Weighted clusters for the spin-1 Heisenberg model on the kagome lattice with bonds across the hexagons, J = (0.6, 1)

Spins 1 sit on the infinite kagome lattice with bonds across the hexagons. Its 2D cell has three sites (A1 to A3), and A2(0,1) is A2 shifted by (0,1) cells. Each cell's nine bonds form two symmetry classes:
class 1, J₁ = 0.6: A1–A2, A1–A2(0,1), A1–A3, A1–A3(−1,1), A2–A3, A2–A3(−1,0) (making a connected net)
class 2, J₂ = 1: A1–A1(1,0), A2–A2(1,−1), A3–A3(0,1) (diameters of the hexagons, making chains)
H = Σ J Sᵢ·Sⱼ counts each bond once, with ħ = 1. Bound the ground-state energy per site, e.

Bounds are rounded outwards (lower ones down, upper ones up), and a tiny safety margin can shift even round values. Unless stated otherwise, gaps and percentages come from the printed numbers.

Let c₁, c₂ be the means of ⟨S·S⟩ over each class. Then e = 1.2 c₁ + c₂. Adding angular momenta shows 2c₁ + 2c₂ ≥ −5 on a four-arm star (A1, A2, A3, A1(1,0), A1(−1,0)) and 4c₁ + 2c₂ ≥ −7 on a six-arm star (A1, A2, A3, A1(1,0), A1(−1,0), A2(0,1), A3(−1,1)). Multiplying by 0.4 and 0.1 and summing gives e ≥ −2.7000.

Any state bounds e from above. These repeat a unit along the given cell vectors, perhaps with commuting or disjoint gates on top, so that interval arithmetic can evaluate them on the infinite lattice.
optimized unit | repeated by | e ≤
twelve unentangled spins | (2,0) (0,2) | −1.6 + 10⁻⁶
twelve spins with 36 commuting gates exp(−iθSᶻSᶻ), one a bond, in local axes | (2,0) (0,2) | −1.8222
two 10-site and two 2-site clusters | (2,0) (2,−4) | −1.7442
one 10-site and one 2-site cluster joined by six 2-site gates | (2,0) (0,2) | −1.8319

For Anderson's cluster bound, spread one cell's total couplings, 3.6 for c₁ and 3 for c₂, over the matching terms in a cluster, to make an operator W. Averaged over its symmetry copies, ⟨W⟩ = 3e in the ground state, so e ≥ λ/3 for its lowest eigenvalue λ. The weights can be tuned, and other terms added with weights that cancel over equivalent places, since neither changes that average. These are six of 36 clusters tried with tuned weights, each the best trade-off of bound and simplicity in its size range, except III, picked as a weaker contrast:
I, a square: A1, A2, A3(−1,0), A1(−1,0)
II, a class-1 bond with one of its nine neighbours and two further sites: A1, A2, A3, A3(0,1), A3(0,−1)
III, a square with two of its twelve neighbours: A1, A3, A3(0,1), A1(1,0), A2(1,0), A2(0,1)
IV, A1 with its six neighbours: A1, A1(1,0), A1(−1,0), A2, A3, A2(0,1), A3(−1,1)
V, A1 with its six neighbours and one further site: A1, A2, A3, A2(0,1), A3(−1,1), A1(−1,0), A2(−1,1), A1(1,0)
VI, A1 with its six neighbours and two further sites: A1, A2, A3, A2(0,1), A3(−1,1), A1(−1,0), A2(−1,1), A1(1,0), A2(1,0)

The table has certified lower bounds on e, with the number of free weights in brackets. The gap is from a row's best bound to the best trial state's energy, relative to that energy's magnitude, 1.8319.
cluster | sites | bonds by class | equal weights | tuned weights | added pair terms | added four-site terms | gap | seconds
I | 4 | 3+1 | −3.3705 | −3.3001 (1) | −3.3001 (2) | none free | 80% | <0.1
II | 5 | 3+2 | −2.3001 | −2.2131 (1) | −2.1632 (2) | none free | 18% | 0.1
III | 6 | 6+3 | −2.9691 | none free | none free | none free | 62% | <0.1
IV | 7 | 6+2 | −2.3001 | −2.1265 (1) | −2.0870 (4) | none free | 14% | 0.2
V | 8 | 8+3 | −2.3218 | −2.1182 (9) | −2.0611 (42) | −2.0439 (138) | 12% | 21
VI | 9 | 10+4 | −2.3751 | −2.1120 (5) | −2.0544 (24) | not run | 12% | 4
On V, tuned weights close 42% of the gap from −2.3218, added pair terms 12% and added four-site terms 3.5%. The 5 sites of II beat the 6 of III by 0.8059.

Number the sites of V from 1 to 8. Each row's terms share its weight evenly.
for | terms | equal weight | mean in a ground state of that W | tuned weight
c₁ | 1–2 | 0.45 | −0.542 | 0.773
c₁ | 1–3 | 0.45 | −0.273 | 0.738
c₁ | 1–4 | 0.45 | −0.235 | 0.68
c₁ | 1–5 | 0.45 | −0.484 | 0.678
c₁ | 2–3 | 0.45 | −0.974 | 0.422
c₁ | 4–5 | 0.45 | −1.258 | 0.304
c₁ | 5–7 | 0.45 | −1.115 | 0.001
c₁ | 6–7 | 0.45 | −0.933 | 0.004
c₂ | 1–6 | 1 | −1.385 | 1.444
c₂ | 1–8 | 1 | −1.435 | 1.444
c₂ | 2–7 | 1 | −1.530 | 0.112
Equal weights let c₁ be −1.258 on 4–5 but −0.235 on the equivalent 1–4. Tuning gives these two terms the weights 0.30 and 0.68, and both means become −0.620 in a mixture of the tuned W's lowest states. For total Sᶻ = 0, 1, 2, 3, 4, W's lowest levels are −6.3548, −6.3548, −6.3548, −6.3545, −6.3542, and no other sector goes below the least of them. With these rounded weights, interval Cholesky factorization proves W ≥ −6.3548, so e ≥ −2.1183. The table's −2.1182 comes from a separate certificate, with the weights tuned to seven decimals.

That optimum still tells apart operators that the lattice makes equivalent. Added terms equalize the sets (a), (b) and (c) in turn, each the best of up to four tried, using 17 of the 33 further free weights.
set | added terms | mean just before its turn | weight
(a) | (S·S)² on 1–2 | 1.622 | 0.117
(a) | (S·S)² on 1–3 | 1.605 | −0.007
(a) | (S·S)² on 1–4 | 1.604 | 0.055
(a) | (S·S)² on 1–5 | 1.604 | 0.046
(a) | (S·S)² on 2–3 | 1.176 | −0.087
(a) | (S·S)² on 4–5 | 1.000 | −0.044
(a) | (S·S)² on 5–7 | 1.819 | 0.008
(a) | (S·S)² on 6–7 | 1.599 | −0.088
(b) | S·S on 2–8 | 0.536 | 0.073
(b) | S·S on 3–6 | 0.541 | 0.079
(b) | S·S on 3–7 | 0.303 | −0.624
(b) | S·S on 4–6 | 0.539 | 0.204
(b) | S·S on 5–8 | 0.538 | 0.268
(c) | S·S on 1–7 | 0.430 | −0.658
(c) | S·S on 2–5 | 0.540 | 0.024
(c) | S·S on 2–6 | 0.566 | 0.148
(c) | S·S on 3–4 | 0.538 | −0.032
(c) | S·S on 3–8 | 0.566 | 0.016
(c) | S·S on 4–8 | 0.567 | 0.291
(c) | S·S on 5–6 | 0.566 | 0.211
The eleven earlier weights are now 0.675, 1.02, 0.87, 0.86, 0.126, 0.136, 0.004, −0.091, 1.512, 1.519, −0.031. With this rounding, W ≥ −6.1980, so e ≥ −2.0660, a gain of 0.0523. With unrounded weights, the three steps bring 60%, 5% and 35% of the gain. The table's −2.0611 comes from a separate certificate, with all 42 free weights tuned to seven decimals.

The best lower bound is the table's entry for V with added four-site terms, whose certificate isn't printed. So −2.0439 ≤ e ≤ −1.8319, which is 0.2319 to 0.4439 below the unentangled state's −1.6. Diagonalizing 9 sites with periods (1,1) (1,−2) gives an uncertified −1.4811, which the upper bound rules out for the infinite lattice.
uncertified mean | optimum of cluster V | best trial state | difference × coefficient in e
c₁ | −0.5694 | −0.4816 | 0.1054
c₂ | −1.3605 | −1.2540 | 0.1065
The last column adds up to 0.2119, which differs from cluster V's gap of 0.2120 owing to rounding.

Retuning cluster V, without added terms, at other values of J₁ gives these bounds, beside its uncertified means:
J₁ | e ≥ | c₁ | c₂
0 | −1.5001 | 0.01 | −1.50
0.2 | −1.6673 | −0.49 | −1.47
0.4 | −1.8798 | −0.57 | −1.42
0.8 | −2.3735 | −0.65 | −1.33
1 | −2.6408 | −0.68 | −1.28
1.4 | −3.1998 | −0.71 | −1.20
Used as a trial state at another J₁, the original ground state has energy e + (2c₁)(J₁ − 0.6), which can't be below that row's bound. Since e ≤ −1.8319, J₁ = 1.4 gives c₁ ≥ (−3.1998 + 1.8319)/1.6 ≥ −0.855 and J₁ = 0 gives c₁ ≤ (−1.5001 + 1.8319)/(−1.2) ≤ −0.276.